Boundary terms in a cluster bound for the Hubbard model of poly(1,4-fulvenylene methine)

An infinite chain of C7H5 units is modelled by one π orbital on each of the sites A, B, C, D, E, F, G (carbon). Each cell's bonds, with the far end's cell offset in brackets, are of five types:
  α: A–B, C–D, with t = 2.6
  β: E–F, with t = 2.6
  γ: A–E, D–E, with t = 2.2
  δ: B–C, with t = 2.2
  ζ: D–G, G–A(1), with t = 2.2
Coordination numbers are 3 for A, D and E, 2 for B, C and G, and 1 for F.

  H = −Σ_bonds t T_ij + Σ_sites (U/2) q_i²,

with T_ij = Σ_σ (c†_iσ c_jσ + h.c.) and q_i = n_i − 1. Here U = 8. Energies are in eV. There is n = 1 electron per site, and e is the ground-state energy per site.

Take the clusters I = A0 B0 C0 E0 F0 and II = C0 D0 E0 F0 G0, with sites numbered 1 to 5 in that order. Sites are named by position, so B1 is site B of cell 1. Which equalities between the means of equivalent operators raise their lower bound on e most, once the weights of H's own terms are optimized?

Bounds are rounded outwards (lower ones down, upper ones up). Gaps and percentages come from the printed numbers.

Averaging a ground state over the lattice's symmetries keeps its energy and gives equivalent terms equal means. The equivalent sites are A ~ D and B ~ C. So if a cluster operator h has the same total coefficient, for each type of term, as one cell of H − μ Σ q_i, then 7e = ⟨h⟩, which is at least the lowest level λ of h over all sectors of particle number and Sᶻ. Each bound has its own best μ, and a cluster's means refer to a mixture of the lowest states of h with the right density. Cluster I has the bonds α 12, β 45, γ 14, δ 23. Cluster II has the bonds α 12, β 34, γ 23, ζ 25. Equal weights on all their symmetric copies give
  h on I = −2.6 T_12 − 1.3 T_45 − 2.2(T_14 + T_23) + 4 q_1² + (8/3)(q_2² + q_3²) + 2(q_4² + q_5²) − μ[q_1 + (2/3)(q_2 + q_3) + 0.5(q_4 + q_5)],
  h on II = −2.6 T_12 − 1.3 T_34 − 2.2 T_23 − 4.4 T_25 + 4(q_2² + q_5²) + (8/3) q_1² + 2(q_3² + q_4²) − μ[(q_2 + q_5) + (2/3) q_1 + 0.5(q_3 + q_4)],
and, adding the two λ, e ≥ −2.1379 at μ ≈ 0.00. The largest sector has 100 states. Some of the means that should agree are (uncertified)
  q_1² in I 0.277, q_2² in II 0.348;
  q_2² in I 0.309, q_3² in I 0.226, q_1² in II 0.113;
  q_4² in I 0.282, q_3² in II 0.241;
  q_5² in I 0.130, q_4² in II 0.199;
  T_12 in I 1.008, T_12 in II 0.780;
  T_45 in I 0.977, T_34 in II 1.515;
  T_14 in I 1.261, T_23 in II 0.597.
The optimized weights, at μ = 0, round to
  h on I = −1.98 T_12 − 0.77 T_45 − 0.55 T_14 − 2.2 T_23 − 0.24 q_1² + 6.62 q_2² + 1.31 q_3² + 1.04 q_4² + 1.22 q_5².
  h on II = −3.22 T_12 − 1.83 T_34 − 3.85 T_23 − 4.4 T_25 + 8.24 q_2² + 0.07 q_1² + 2.96 q_3² + 2.78 q_4² + 4 q_5².
With 0, 1, 2, … electrons the lowest levels are about 9.95, 2.10, −0.87, −2.81, −4.06, −4.168, −4.06, −2.81, −0.87, 2.10, 9.95 on I; 18.05, 5.24, −2.99, −6.87, −9.34, −9.733, −9.34, −6.87, −2.99, 5.24, 18.05 on II. The proved minima give e ≥ [−4.1684 − 9.7333]/7 ≥ −1.9860.

Upper bounds come from trial states. Uncorrelated sites, filled at random so as to minimize just the on-site terms, have energy 0. A Hartree–Fock state (local spins up to 0.39, hardly any net spin) gives e ≤ −1.3207. Matrix-product states of bond dimension 16, 40 and 100 give e ≤ −1.5880, −1.6221 and −1.6263. A gap is the distance from a lower bound to −1.6263, relative to the energy 1.6263 gained over the uncorrelated sites.

If operators O₁ and O₂ are equivalent in the lattice, a multiple of O₁ − O₂ may be added to h, and the best one forces ⟨O₁⟩ = ⟨O₂⟩. We write S_i for the spin at i, X_ij = Σ_σ (c†_iσ c_jσ + h.c.)(n_i,−σ − ½), Y_ij = Σ_σ (c†_iσ c_jσ + h.c.)(n_i,−σ − n_j,−σ)² and S_ij = ½ c†_i σ c_j + h.c. (σ being the Pauli matrices). For the five types of operator whose means disagree most, among simple ones on up to three orbitals, imposing just the most violated relation gives
  T_35 in I − T_14 in II, with mean 0.554: e ≥ −1.9657;
  T_13 in II − T_34 in I, with mean 0.398: e ≥ −1.9723;
  Y_35 in I − Y_14 in II, with mean 0.367: e ≥ −1.9697;
  S_4·S_13 in II − S_5·S_34 in I, with mean 0.309: e ≥ −1.9667;
  Y_13 in II − Y_34 in I, with mean 0.240: e ≥ −1.9770.
Each step below makes such trials and keeps the best, reoptimizing all coefficients. An arrow is a translation, and ~ another symmetry.
step | O₁ | O₂ | their sites | ⟨O₁⟩, ⟨O₂⟩ before | both after | lower bound | its rise as a share of the starting gap
1 | T_35 in I | T_14 in II | C0 F0 → C0 F0 | 0.000, −0.554 | −0.180 | −1.9657 | 5.6%
2 | T_24 in I | T_34 in I | B0 E0 ~ C0 E0 | 0.116, −0.349 | −0.002 | −1.9516 | 3.9%
3 | S_5·S_24 in I | S_5·S_34 in I | F0 B0 E0 ~ F0 C0 E0 | 0.197, 0.030 | 0.132 | −1.9422 | 2.6%
4 | S_1·S_24 in I | S_2·S_13 in II | A0 B0 E0 ~ D0 C0 E0 | −0.079, −0.215 | −0.143 | −1.9271 | 4.2%
5 | X_13 in II | X_34 in I | C0 E0 → C0 E0 | 0.078, −0.073 | 0.006 | −1.9179 | 2.6%
6 | S_2·S_35 in I | S_3·S_25 in I | B0 C0 F0 ~ C0 B0 F0 | 0.121, 0.036 | 0.067 | −1.9135 | 1.2%
7 | S_3·S_5 in I | S_1·S_4 in II | C0 F0 → C0 F0 | 0.008, −0.127 | −0.026 | −1.9083 | 1.4%
8 | S_4·S_23 in II | S_5·S_14 in I | F0 D0 E0 ~ F0 A0 E0 | −0.014, −0.086 | −0.049 | −1.9053 | 0.8%
9 | Y_15 in I | Y_24 in II | A0 F0 ~ D0 F0 | 0.079, 0.019 | 0.042 | −1.9037 | 0.4%

Optimizing the weights of H's terms imposes 13 relations and gives −1.9860. Whole families, with P_ij = c†_i↑ c†_i↓ c_j↓ c_j↑ + h.c. and R_kij = c†_k↑ c†_k↓ (c_i↓ c_j↑ + c_j↓ c_i↑) + h.c., add to that:
family | more relations | lower bound | share of that gap closed
+ S_k·S_ij | 17 | −1.9277 | 16%
+ T_ij | 5 | −1.9471 | 11%
+ q_k² T_ij | 17 | −1.9476 | 11%
+ q_k² S_i·S_j | 17 | −1.9512 | 10%
+ S_i·S_j | 8 | −1.9528 | 9.2%
+ Y_ij | 8 | −1.9554 | 8.5%
+ P_ij | 8 | −1.9569 | 8.1%
+ R_kij | 17 | −1.9592 | 7.5%
+ q_k T_ij | 17 | −1.9607 | 7.0%
+ q_i q_j | 8 | −1.9655 | 5.7%
+ X_ij | 17 | −1.9664 | 5.4%
+ q_i² q_j² | 8 | −1.9794 | 1.8%
+ the families on up to two orbitals together | 79 | −1.8951 | 25%
The first eight families' largest mismatches at the optimized weights are S_4·S_13 in II 0.309 against S_5·S_34 in I 0.000; T_35 in I 0.000 against T_14 in II −0.554; q_4² T_35 in I 0.000 against q_3² T_14 in II −0.223; q_1² S_2·S_5 in I 0.003 against q_2² S_1·S_4 in II −0.042; S_3·S_5 in I 0.075 against S_1·S_4 in II −0.140; Y_35 in I 0.000 against Y_14 in II −0.367; P_34 in I 0.015 against P_13 in II −0.027; R_534 in I 0.000 against R_413 in II −0.132.
The families q_i q_j², q_k q_i q_j and q_k S_i·S_j, with 39 relations in all, gain next to nothing alone and have no row. The last row took 4 s from a warm start, and the nine chosen relations reach 91% of its gain over their starting point.

The gap 0.2688 of the best bound splits among the terms of H by the difference of their uncertified means:
term | coefficient per site | mean in the bound | in the best trial state | part of the gap
q_i² on A and D | 8/7 | 0.312 | 0.280 | −0.037
q_i² on B and C | 8/7 | 0.240 | 0.246 | 0.007
q_i² on E | 4/7 | 0.263 | 0.268 | 0.003
q_i² on F | 4/7 | 0.197 | 0.209 | 0.007
q_i² on G | 4/7 | 0.239 | 0.220 | −0.011
T_ij on α bonds | −26/35 | 0.999 | 1.150 | −0.112
T_ij on β bonds | −13/35 | 1.430 | 1.466 | −0.013
T_ij on γ bonds | −22/35 | 0.689 | 0.561 | 0.080
T_ij on δ bonds | −11/35 | 1.240 | 0.901 | 0.107
T_ij on ζ bonds | −22/35 | 1.320 | 0.941 | 0.238

Result: −1.8951 ≤ e ≤ −1.6263 eV, a gap of 17%. The lower bound comes from adding the families on up to two orbitals together, by a separate certificate that is not shown. The best mean-field energy found, −1.3207, is too high by 0.3056 to 0.5744.